Ground state of 20 particles with the Yukawa repulsion exp(−r)/r in a 2D Mexican-hat trap

20 identical classical particles move in 2 dimensions, each with the energy U = ρ⁴/4 − ρ² at distance ρ from the centre. Each of the 190 pairs adds v = exp(−r)/r, with r the straight-line distance. Enclose the lowest energy E₀ over all configurations.

Bounds, including the cost of any other n, are rounded outwards (lower ones down, upper ones up). Gaps come from the printed bounds.

The tangent in r² at r = 2.31 gives v ≥ 0.11408 − 0.013328r² (rounded outwards). As Σ_pairs r² ≤ 20 Σρ², each particle is left with U − 0.26656ρ² ≥ −1.6042, and E₀ ≥ −10.5. A regular 20-gon at ρ = 1.75 has the distances 0.548, 1.082, 1.589, 2.057, 2.475, 2.832, 3.119, 3.329, 3.457, 3.5. Unrounded, they give v = 1.056, 0.3135, 0.1285, 0.06212, 0.03401, 0.02081, 0.01418, 0.01077, 0.009120, 0.008628, with U = −0.71777, so E₀ ≤ 18.72.

The best of 600 numerical descents (2 mirror lines), with its particles grouped by ρ, and with distances and energies from the unrounded positions:
particles | ρ | azimuths φ (°) | nearest r | ΣU | Σv within
6 | 1.05 to 1.06 | 30 90 150 210 270 330 | 0.82 to 0.84 | −4.815 | 2.686
14 | 1.78 to 1.86 | 0 25 52 77 103 128 155 180 205 232 257 283 308 335 | 0.79 to 0.81 | −7.737 | 10.675
Pairs between rows add 12.230. The total, verified and rounded up, gives E₀ ≤ 13.039.

Let K(x, x′) = Σ_m K_m(ρ, ρ′) cos m(φ − φ′). If each K_m is a positive semidefinite form in a few functions of ρ, then Σ_ij K, with i = j included, is a sum of squares. Subtracting it and sharing the one-body terms among the pairs gives E₀ ≥ 190 min [v − 2K(x, x′) + W(x) + W(x′)] with W = [U − K(x, x)]/19. With functions adapted to the trial configuration above, a semidefinite program picks K at sampled positions, and the minimum is then bounded rigorously on small cells, and far out by the growth of U. Its dual, the relaxed optimum, is a pair distribution that no configuration need have. The table gives its (uncertified) particle count and mean ρ in zones cut midway between the rows above. Gaps are relative to 20a|v′(a)| = 20.0, with a = 0.806 the median nearest distance.
functions for m = 0, 1, … | relaxed optimum | lower bound | gap | seconds
3 2 1 1 1 | 1.75 at 0.99, 18.25 at 1.7 | 4.90 | 41% | 5.4
4 3 2 2 1 1 1 | 2.8 at 1.03, 17.2 at 1.73 | 9.33 | 19% | 5.3
5 4 3 3 3 2 2 1 1 1 1 | 4.64 at 0.98, 15.36 at 1.79 | 12.214 | 4.1% | 6.9
7 6 5 5 4 4 4 3 3 2 2 2 1 1 1 | 5.81 at 1.05, 14.19 at 1.82 | 12.988 | 0.26% | 16
10 8 8 7 7 6 6 5 5 4 4 4 3 3 2 2 2 2 1 1 1 | 5.96 at 1.05, 14.04 at 1.82 | 13.013 | 0.13% | 24

A harmonic costs nothing on a thin ring where its own sum vanishes. On the trial's largest row, the unrounded angles give Σ_ij cos m(φ − φ′) = 0, 0.0006, 0, 2×10⁻⁶, 0, 0.1, 0, 0.18, 0, 8×10⁻⁵, 0, 0.02, 0, 194.85 for m = 1 to 14. Most of the best kernel's gap of 0.026 is lost in passing from sampled positions to whole cells.

The number n of particles with ρ < 1.4375 is 6 in the trial and 5.96 in the best kernel's relaxed optimum. Once n is fixed, pairs with two, one or no particles there can have separate minima. For n = 6 a new kernel gives 15 × 0.073769 + 84 × 0.06858 + 91 × 0.067616 ≥ 13.020. One more kernel is made for n = 0 to 5 together and one for n = 7 to 20 together (81 s in all), and each n takes the best bound from any kernel, the earlier ones included:
n | E, at least
0 to 3 | 13.416
4 | 13.259
5 | 13.095
6 | 13.020
7 | 13.127
8 | 13.286
9 to 20 | 13.443
Every ground state thus has n = 6, and any other n costs at least 0.056 more. In all, 13.020 ≤ E₀ ≤ 13.039, a gap of 0.095% against the tangent's 118%.